Density-matrix bounds for hydrazoic acid (HNNN) as the orbital space grows

The model geometry is planar Cs, with these bond lengths in Å: N1–N2 1.23; N2–N3 1.13; N1–H 0.99. Angles: N1–N2–N3 180°, H–N1–N2 116°. H(M) is the Coulomb Hamiltonian of 10 electrons in the 5 highest filled orbitals of restricted Hartree–Fock/cc-pVDZ and the first M − 5 of their MP2 natural virtual orbitals, with 6 inner orbitals (6 a′) kept full. This finite model is defined by its integrals in double precision, and its lower bounds say nothing about the continuum.

Orbitals (Cs labels; main atomic weights; outer means beyond the valence shells):
1 (a″): π(N–N); N2 2p 56%, N3 2p 28%
2 (a′): in-plane π(N–N); N2 2p 40%, N3 2p 27%, N1 2p 14%
3 (a′): mixed; N3 2p 43%, N3 2s 29%
4 (a′): mixed; N1 2p 54%, N3 2p 25%
5 (a″): nonbonding π; N1 2p 60%, N3 2p 38%
6 (a″): π*(N–N); N2 2p 44%, N3 2p 34%
7 (a′): in-plane π*(N2–N3); N3 2p 51%, N2 2p 40%
8 (a′): partly outer
9 (a′), 10 (a″): outer N1 p
11 (a′): σ*(N1–N2); N1 2p 30%, N2 2p 20%, non-valence 29%

E(M) is its lowest singlet eigenvalue, in millihartree (mEh) from the Hartree–Fock determinant Φ, at −163.8523 hartree. How tight are the lower bounds at M = 6, 7, 8, 9, 10 and 11, and does a bound for one space hold in the next?

Energy bounds are rounded outwards (lower ones down, upper ones up), and the tabulated MP2, CCSD and CCSD(T) energies towards E. The gaps and percentages that follow come from the printed numbers, and are rounded up where marked ≤.

⟨H⟩ is linear in the one- and two-electron density matrices (the moments), so its minimum under conditions that every state obeys is a lower bound, here certified in interval arithmetic. The minimizing moments are called the optimum. With annihilators a, occupations n = a†a and their total N, ⟨B†B⟩ ≥ 0 for any linear combination B of monomials aa (D), a†a† (Q) or a†a (G). For aaa (T1) or a†aa (T2), the three-electron terms cancel in ⟨B†B + BB†⟩ ≥ 0. The moments are spin-invariant, and obey the sum rules ⟨X(N − 10)⟩ = ⟨XS_z⟩ = 0 for X = 1 or a†a.

The MP2 occupations of orbitals 6 to 11 are 0.076, 0.066, 0.016, 0.0090, 0.0076, 0.0069. Full CI gives the trial states Ψ, which are numerically exact.
M | determinants | totally symmetric singlet functions | distinct moments | E ≤
6 | C(6,5)² = 36 | 12 | 201 | −34.0530
7 | C(7,5)² = 441 | 104 | 353 | −101.214
8 | C(8,5)² = 3,136 | 606 | 583 | −124.675
9 | C(9,5)² = 15,876 | 2,688 | 918 | −139.597
10 | C(10,5)² = 63,504 | 9,772 | 1,358 | −156.40
11 | C(11,5)² = 213,444 | 30,632 | 1,969 | −165.43

Lower bounds, each with its gap over the correlation energy −E(M) and its seconds (– was not run):
M | DQ | DQG | DQG+T1 | DQG+T1+T2
6 | −34.0531 (≤ 0.00030%, 0.04) | −34.0531 (≤ 0.00030%, 0.08) | −34.0531 (≤ 0.00030%, 0.1) | −34.0531 (≤ 0.00030%, 0.5)
7 | −324 (220%, 0.08) | −105.92 (4.6%, 0.2) | −105.47 (4.2%, 0.3) | −101.790 (0.57%, 1.9)
8 | −603 (384%, 0.2) | −132.83 (6.5%, 0.3) | −130.29 (4.5%, 0.8) | −125.373 (0.56%, 6.5)
9 | −784 (462%, 0.4) | −153.34 (9.8%, 0.8) | −146.36 (4.8%, 1.7) | −140.503 (0.65%, 20)
10 | −1215 (677%, 1.2) | −173.49 (11%, 2.2) | −165.13 (5.6%, 6.0) | –
11 | −1607 (871%, 3.1) | −188.8 (14%, 7.4) | −178.46 (7.9%, 11) | –
At M = 6 there are only two holes, for which Q is exact.

At M = 7 (moments are uncertified), the DQG optimum violates T1, for example on orbitals 1 [π(N–N)], 3 [mixed], 5 [nonbonding π] and 6 [π*(N–N)]. Take B₁ = a₅↑a₃↓a₃↑, B₂ = a₅↑a₁↓a₁↑ and B₃ = a₆↓a₆↑a₅↑ (braces are anticommutators).
rounded mean of | Ψ | DQG
{B₁†, B₁} = n₃↑n₃↓n₅↑ + (1−n₃↑)(1−n₃↓)(1−n₅↑) = 1 − n₃↑ − n₃↓ − n₅↑ + n₃↑n₃↓ + n₃↑n₅↑ + n₃↓n₅↑ | 0.9644 | 0.9612
{B₂†, B₂} = n₁↑n₁↓n₅↑ + (1−n₁↑)(1−n₁↓)(1−n₅↑) | 0.9524 | 0.9507
{B₃†, B₃} = n₅↑n₆↑n₆↓ + (1−n₅↑)(1−n₆↑)(1−n₆↓) | 0.0074 | 0.0066
{B₁†, B₂} = [n₅↑ + (1−n₅↑)]a†₃↑a†₃↓a₁↓a₁↑ = a†₃↑a†₃↓a₁↓a₁↑ | 0.0021 | 0.0028
{B₁†, B₃} = [n₅↑ + (1−n₅↑)]a†₃↑a†₃↓a₆↓a₆↑ = a†₃↑a†₃↓a₆↓a₆↑ | −0.0230 | −0.0266
{B₂†, B₃} = [n₅↑ + (1−n₅↑)]a†₁↑a†₁↓a₆↓a₆↑ = a†₁↑a†₁↓a₆↓a₆↑ | −0.0687 | −0.0788
For B = B₁ + 2B₂ + 24B₃, the last column gives ⟨B†B + BB†⟩ = 0.9612 + 4×0.9507 + 576×0.0066 + 4×0.0028 − 48×0.0266 − 96×0.0788 = −0.2648, against 1.3456 in Ψ. Alone, this 3×3 block gains next to nothing.

At M = 7, the DQG optimum violates T2, for example on orbitals 1 [π(N–N)], 5 [nonbonding π], 6 [π*(N–N)] and 7 [in-plane π*(N2–N3)]. Take B₁ = a†₅↓a₇↑a₅↑, B₂ = a†₆↓a₇↑a₆↑ and B₃ = a†₁↓a₇↑a₁↑.
rounded mean of | Ψ | DQG
{B₁†, B₁} = n₅↑(1−n₅↓)n₇↑ + (1−n₅↑)n₅↓(1−n₇↑) = n₅↓ − n₅↑n₅↓ + n₅↑n₇↑ − n₅↓n₇↑ | 0.01390 | 0.01548
{B₂†, B₂} = n₆↑(1−n₆↓)n₇↑ + (1−n₆↑)n₆↓(1−n₇↑) | 0.01277 | 0.01002
{B₃†, B₃} = n₁↑(1−n₁↓)n₇↑ + (1−n₁↑)n₁↓(1−n₇↑) | 0.00813 | 0.00873
{B₁†, B₂} = [n₇↑ + (1−n₇↑)]a†₅↑a†₆↓a₆↑a₅↓ = a†₅↑a†₆↓a₆↑a₅↓ | −0.01047 | −0.01049
{B₁†, B₃} = [n₇↑ + (1−n₇↑)]a†₁↓a†₅↑a₅↓a₁↑ = a†₁↓a†₅↑a₅↓a₁↑ | −0.00093 | −0.00073
{B₂†, B₃} = [n₇↑ + (1−n₇↑)]a†₁↓a†₆↑a₆↓a₁↑ = a†₁↓a†₆↑a₆↓a₁↑ | −0.00549 | −0.00516
For B = 2B₁ + 3B₂ + 2B₃, the last column gives ⟨B†B + BB†⟩ = 4×0.01548 + 9×0.01002 + 4×0.00873 − 12×0.01049 − 8×0.00073 − 12×0.00516 = −0.00662, against 0.00409 in Ψ. Alone, this 3×3 block gives E ≥ −105.87, closing 1.1% of the gap.

At M = 8, the DQG optimum violates T1, for example on orbitals 2 [in-plane π(N–N)], 3 [mixed] and 8 [partly outer]. Take B₁ = a₈↑a₃↓a₃↑ and B₂ = a₈↑a₃↑a₂↓.
rounded mean of | Ψ | DQG
{B₁†, B₁} = n₃↑n₃↓n₈↑ + (1−n₃↑)(1−n₃↓)(1−n₈↑) = 1 − n₃↑ − n₃↓ − n₈↑ + n₃↑n₃↓ + n₃↑n₈↑ + n₃↓n₈↑ | 0.0037 | 0.0024
{B₂†, B₂} = n₂↓n₃↑n₈↑ + (1−n₂↓)(1−n₃↑)(1−n₈↑) | 0.0012 | 0.0000
{B₁†, B₂} = −[n₃↑n₈↑ − (1−n₃↑)(1−n₈↑)]a†₃↓a₂↓ = (1 − n₃↑ − n₈↑)a†₃↓a₂↓ | 0.0005 | 0.0018
In the last column B₂ has a mean square of about zero, which by Cauchy–Schwarz leaves no room for such a cross term. For B = B₁ − B₂, ⟨B†B + BB†⟩ = 0.0024 + 0.0000 − 2×0.0018 = −0.0012, against 0.0039 in Ψ. Alone, this 2×2 block gives E ≥ −132.75, closing 1.0% of the gap.

At M = 8, the DQG optimum violates T2, for example on orbitals 2 [in-plane π(N–N)], 3 [mixed] and 8 [partly outer]. Take B₁ = a†₂↓a₈↑a₂↑ and B₂ = a†₂↓a₈↑a₃↑.
rounded mean of | Ψ | DQG
{B₁†, B₁} = n₂↑(1−n₂↓)n₈↑ + (1−n₂↑)n₂↓(1−n₈↑) = n₂↓ − n₂↑n₂↓ + n₂↑n₈↑ − n₂↓n₈↑ | 0.0061 | 0.0048
{B₂†, B₂} = (1−n₂↓)n₃↑n₈↑ + n₂↓(1−n₃↑)(1−n₈↑) | 0.0046 | 0.0041
{B₁†, B₂} = [(1−n₂↓)n₈↑ − n₂↓(1−n₈↑)]a†₂↑a₃↑ = −(n₂↓ − n₈↑)a†₂↑a₃↑ | −0.0036 | −0.0053
In the last column the cross term's size exceeds the Cauchy–Schwarz limit √(0.0048×0.0041) = 0.0044. For B = B₁ + B₂, ⟨B†B + BB†⟩ = 0.0048 + 0.0041 − 2×0.0053 = −0.0017, against 0.0035 in Ψ. Alone, this 2×2 block gives E ≥ −132.79, closing 0.5% of the gap.

The best bounds enclose the fall in E at each step. The last two columns name the first trial state that lies below the smaller space's lower bound.
step | at least | at most | undercuts DQG | undercuts DQ
6 → 7 | −34.0531 − (−101.214) = 67.1609 | −34.0530 − (−101.790) = 67.737 | M = 7 | M = 7
7 → 8 | −101.790 − (−124.675) = 22.885 | −101.214 − (−125.373) = 24.159 | M = 8 | none here
8 → 9 | −125.373 − (−139.597) = 14.224 | −124.675 − (−140.503) = 15.828 | M = 9 | none here
9 → 10 | −140.503 − (−156.40) = 15.897 | −139.597 − (−165.13) = 25.533 | M = 10 | none here
10 → 11 | −165.13 − (−165.43) = 0.3 | −156.40 − (−178.46) = 22.06 | none here | none here
So a bound does not carry over: the best one for M = 6, 7, 8, 9 or 10 is provably false in the next space.

Floating-point approximations, and the side of E(M) on which the bounds put them:
M | MP2 | CCSD | CCSD(T)
6 | −23.2 above | −34.0531 undecided | −34.0531 undecided
7 | −86.5 above | −95.7 above | −99.93 above
8 | −117.4 above | −118.6 above | −123.22 above
9 | −130.7 above | −133.9 above | −138.06 above
10 | −146.3 above | −150.8 above | −154.76 above
11 | −154.5 above | −159.6 above | −163.70 above
With all 36 virtual orbitals, MP2 gives −276.4.